Ground-state bootstrap of two coupled Kerr oscillators

Bosonic modes a and b have, with no cut-off on the number of quanta,
  H = a†²a² − 3a†a + b†²b² − 3b†b + 2(a†b + b†a) − 0.25(a†b† + ab).
Bound its lowest eigenvalue E₀ on both sides.

Bounds, including derived ones, are rounded outwards (lower ones down, upper ones up). Widths and growth factors come from the printed numbers.

Means are taken in a ground state, averaged over (a, b) → (−a, −b), (a, b) → (b, a) and complex conjugation, so they are real. The equations of motion are
  [a, H] = 2a†a² − 3a − 0.25b† + 2b
  [b, H] = 2b†b² − 0.25a† + 2a − 3b
Stationarity, ⟨[O, H]⟩ = 0, gives
  O = a²: 4⟨a†a³⟩ − 4⟨a²⟩ + 4⟨ab⟩ − 0.5⟨b†a⟩ = 0
  O = ab: 2⟨a†a²b⟩ + 2⟨b†ab²⟩ + 2⟨a²⟩ − 0.25⟨a†a⟩ − 6⟨ab⟩ + 2⟨b²⟩ − 0.25⟨b†b⟩ − 0.25 = 0
No operator lowers the ground energy, so ⟨O†[H, O]⟩ ≥ 0:
  O = a: −2⟨a†²a²⟩ + 3⟨a†a⟩ + 0.25⟨ab⟩ − 2⟨b†a⟩ ≥ 0
  O = a†: 2⟨a†²a²⟩ + ⟨a†a⟩ − 0.25⟨ab⟩ + 2⟨b†a⟩ − 3 ≥ 0
  O = a†a: 0.25⟨ab⟩ − 2⟨b†a⟩ ≥ 0
  O = a†b: 2⟨a†²b†a²b⟩ − 2⟨a†b†²ab²⟩ + 0.25⟨a†a²b⟩ − 2⟨a†b†a²⟩ + 4⟨a†b†ab⟩ − 0.25⟨b†ab²⟩ + 2⟨b†²ab⟩ − 2⟨b†²b²⟩ + 0.5⟨ab⟩ − 2⟨b†a⟩ ≥ 0

For a short certificate, H equals −18 + Σ v†Gv, where the positive pivots of G's Gaussian elimination show that it is a sum of squares:
  v = (b†b, b†a, a†b, a†a, 1), G = [1, 0.27, −0.27, −0.24, −2.298; 0.27, 0.24, 0, −0.27, 0.68; −0.27, 0, 0.24, 0.27, 0.681; −0.24, −0.27, 0.27, 1, −2.298; −2.298, 0.68, 0.681, −2.298, 17.828], pivots ≈ 1.0, 0.17, 0.14, 0.048, 0.072
    v†Gv = a†²a² + b†²b² − 3.356a†a + 1.901(a†b + b†a) − 3.356b†b + 17.828
  v = (b, a, b†, a†), G = [0.27, 0.13, 0, −0.12; 0.13, 0.27, −0.13, 0; 0, −0.13, 0.086, −0.031; −0.12, 0, −0.031, 0.086], pivots ≈ 0.27, 0.21, 0.0045, 0.011
    v†Gv = 0.356a†a − 0.25(a†b† + ab) + 0.099(a†b + b†a) + 0.356b†b + 0.172
So E₀ ≥ −18.

By themselves, squares O†O with O above degree 2 add nothing, since their leading terms can't cancel. They count in the rows that impose both ⟨O†O⟩ ≥ 0 and ⟨O†[H, O]⟩ ≥ 0. The table has the least and greatest ⟨H⟩ that the constraints allow, for all O up to a degree, from exactly checked semidefinite duals. The width between them is relative to 2.77, the best upper bound's gain over the best coherent state, whose energy is about −13.781.

constraints | free moments | lower | upper | width | seconds
squares only | 15 | −16.75 | none | — | 0.04
both, degree 2 | 21 | −16.69 | −4.93 | 4.2 | 0.1
both, degree 3 | 44 | −16.600 | −15.46 | 0.41 | 0.3
both, degree 4 | 78 | −16.562 | −16.38 | 0.066 | 2
both, degree 5 | 125 | −16.55037417 | −16.520 | 0.011 | 9

A trial state with 30 oscillator states a mode gives E₀ ≤ −16.55037390. With constraints left out at degree 4, each bound's distance from the opposite end of the best interval, [−16.55037417, −16.55037390], grows by the factor in brackets:

restriction | lower | upper
O above degree 2 only annihilates | −16.644 (×8.1) | −5.85 (×63)
O above degree 2 has at most one creation operator | −16.583 (×2.8) | −8.39 (×48)
no O above degree 2 mixes modes | −16.596 (×3.9) | −11.50 (×30)
⟨O†[H, O]⟩ ≥ 0 only to degree 3, stationarity kept | −16.562 (×1.0) | −16.34 (×1.2)
⟨O†O⟩ only to degree 3 | −16.576 (×2.2) | −16.27 (×1.6)

With ⟨H⟩ at most the trial state's energy, the constraints bound other means, beside uncertified values.

mean of | certified at degree 4 | an optimum with squares only
a†a | [2.904, 2.994] | 2.96
a†²a² | [6.47, 6.91] | 6.66
a†² + a² | [−3.49, −3.24] | −3.59
a†b + b†a | [−5.72, −5.54] | −5.65
a†b† + ab | [3.71, 4.00] | 4.11
a†b†ab | [7.92, 8.42] | 8.21

The best coherent state, rounded to a = −1.6i and b = 1.6i, gives E₀ ≤ −13.772. On the Fock states |2, 2⟩, |2, 4⟩, |3, 3⟩, |4, 2⟩, |4, 4⟩,
  H = [−8, 0, −0.75, 0, 0; 0, −4, 4√3, 0, 0; −0.75, 4√3, −6, 4√3, −1; 0, 0, 4√3, −4, 0; 0, 0, −1, 0, 0],
and the vector (0.11, −0.63, 1, −0.63, 0.07) gives E₀ ≤ −14.9. The ratio ⟨a†²a²⟩/⟨a†a⟩² is in [0.721, 0.820], so the number distribution is narrower than Poisson's. The covariance of a†a and b†b is negative, in [−1.1, −0.01].